Solvable potentials from below for a sextic single well

(a) A particle on the line has H = −d²/dx² + V with V = x⁶ + 4x⁴ − x³/4 (ħ²/2m = 1). E₀ < E₁ < … are its levels. Bound the first levels from below, each by its own solvable potential, and enclose the spacing E₁ − E₀.
(b) As in (a), with V = x⁶ + 9x⁴ − x³/4.

Bounds are rounded outwards (lower ones down, upper ones up). Percentages and bounds on E₁ − E₀ come from the rounded numbers as printed.

(a) By the min–max principle, V ≥ V₀ + C everywhere puts each level at least C above the matching level of V₀. The best V₀ can differ for each n.

Level n = 0. The harmonic potential V₀ = 9x²/4 has levels eₙ = (3/2)(2n + 1). Since
  V − V₀ + 1/3 = x⁶ + 4x⁴ − x³/4 − 9x²/4 + 1/3 = (x + 1/2)²[x²(x − 1/2)² + (9/2)(x − 19/36)² + 5/3744] + (3/52)(x − 7/12)² ≥ 0
min–max gives E₀ ≥ 3/2 − 1/3 = 7/6.

Level n = 1. The harmonic potential V₀ = 81x²/16 has levels eₙ = (9/4)(2n + 1). Since
  V − V₀ + 3213/2048 = x⁶ + 4x⁴ − x³/4 − 81x²/16 + 3213/2048 = (x − 3/4)²[x²(x + 3/4)² + (119/24)(x + 3/4)² + x²/6] + 27x²/256 ≥ 0
min–max gives E₁ ≥ 27/4 − 3213/2048 = 10611/2048.

Level n = 2. The harmonic potential V₀ = 121x²/16 has levels eₙ = (11/4)(2n + 1). Since
  V − V₀ + 10/3 = x⁶ + 4x⁴ − x³/4 − 121x²/16 + 10/3 = (x − 7/8)²[x²(x + 7/8)² + (177/32)(x + 1207/1416)² + 35969/362496] + (1/4096)(x − 105/4)² + 1193/98304 ≥ 0
min–max gives E₂ ≥ 55/4 − 10/3 = 125/12.

Upper bounds. The eigenvalues of H on any two-dimensional subspace, its Ritz values, lie above E₀ and E₁ in turn. Take φ = e^(−3x²/2) and the orthogonal χ = xφ. Matrix elements are taken as (g, Hh) = ∫(g′h′ + Vgh). Averaging over the normalized φ², x is Gaussian with mean 0 and variance 1/6, so ⟨x⟩ = 0, ⟨x²⟩ = 1/6, ⟨x³⟩ = 0, ⟨x⁴⟩ = 1/12, ⟨x⁵⟩ = 0, ⟨x⁶⟩ = 5/72, ⟨x⁷⟩ = 0 and ⟨x⁸⟩ = 35/432. Then
  (φ, Hφ) = ⟨x⁶ + 4x⁴ − x³/4 + 9x²⟩ = 5/72 + 1/3 + 3/2 = 137/72
  (φ, Hχ) = ⟨x⁷ + 4x⁵ − x⁴/4 + 9x³ − 3x⟩ = −1/48
  (χ, Hχ) = ⟨x⁸ + 4x⁶ − x⁵/4 + 9x⁴ − 6x² + 1⟩ = 35/432 + 5/18 + 3/4 − 1 + 1 = 479/432
  ‖χ‖² = ⟨x²⟩ = 1/6
The Ritz values solve (E − 137/72)(E − 479/72) = 1/384, so E₀ ≤ 77/18 − √((19/8)² + 1/384) < 1.91 and E₁ ≤ 77/18 + √((19/8)² + 1/384) < 6.66.

So 1.16 ≤ E₀ ≤ 1.91 and 5.18 ≤ E₁ ≤ 6.66, which gives 3.27 ≤ E₁ − E₀ ≤ 5.50. Numerically (not certified) the levels are 1.796, 6.520 and 13.015, so the lower bounds 1.16, 5.18 and 10.41 miss by 13%, 28% and 55% of the first spacing.

(b) Level n = 0. The harmonic potential V₀ = 169x²/36 has levels eₙ = (13/6)(2n + 1). Since
  V − V₀ + 13/20 = x⁶ + 9x⁴ − x³/4 − 169x²/36 + 13/20 = (x + 1/2)²[x²(x − 1/2)² + (19/2)(x − 39/76)² + 13/608] + (65/684)(x − 9/20)² ≥ 0
min–max gives E₀ ≥ 13/6 − 13/20 = 91/60.

Level n = 1. The harmonic potential V₀ = 289x²/36 has levels eₙ = (17/6)(2n + 1). Since
  V − V₀ + 1397/729 = x⁶ + 9x⁴ − x³/4 − 289x²/36 + 1397/729 = (x − 2/3)²[x²(x + 2/3)² + (1397/144)(x + 2/3)² + 3x²/16] + 17x²/54 ≥ 0
min–max gives E₁ ≥ 17/2 − 1397/729 = 9599/1458.

Level n = 2. The harmonic potential V₀ = 121x²/9 has levels eₙ = (11/3)(2n + 1). Since
  V − V₀ + 5 = x⁶ + 9x⁴ − x³/4 − 121x²/9 + 5 = (x − 5/6)²[x²(x + 5/6)² + (187/18)(x + 1843/2244)² + 6863/161568] + (1/4)(x − 65/324)² + 19735/209952 ≥ 0
min–max gives E₂ ≥ 55/3 − 5 = 40/3.

Upper bounds. Take φ = e^(−2x²) and the orthogonal χ = xφ. Averaging over the normalized φ², x is Gaussian with mean 0 and variance 1/8, so ⟨x⟩ = 0, ⟨x²⟩ = 1/8, ⟨x³⟩ = 0, ⟨x⁴⟩ = 3/64, ⟨x⁵⟩ = 0, ⟨x⁶⟩ = 15/512, ⟨x⁷⟩ = 0 and ⟨x⁸⟩ = 105/4096. Then
  (φ, Hφ) = ⟨x⁶ + 9x⁴ − x³/4 + 16x²⟩ = 15/512 + 27/64 + 2 = 1255/512
  (φ, Hχ) = ⟨x⁷ + 9x⁵ − x⁴/4 + 16x³ − 4x⟩ = −3/256
  (χ, Hχ) = ⟨x⁸ + 9x⁶ − x⁵/4 + 16x⁴ − 8x² + 1⟩ = 105/4096 + 135/512 + 3/4 − 1 + 1 = 4257/4096
  ‖χ‖² = ⟨x²⟩ = 1/8
The Ritz values solve (E − 1255/512)(E − 4257/512) = 9/8192, so E₀ ≤ 689/128 − √((1501/512)² + 9/8192) < 2.46 and E₁ ≤ 689/128 + √((1501/512)² + 9/8192) < 8.32.

So 1.51 ≤ E₀ ≤ 2.46 and 6.58 ≤ E₁ ≤ 8.32, which gives 4.12 ≤ E₁ − E₀ ≤ 6.81. Numerically (not certified) the levels are 2.261, 8.146 and 16.105, so the lower bounds 1.51, 6.58 and 13.33 miss by 13%, 27% and 47% of the first spacing.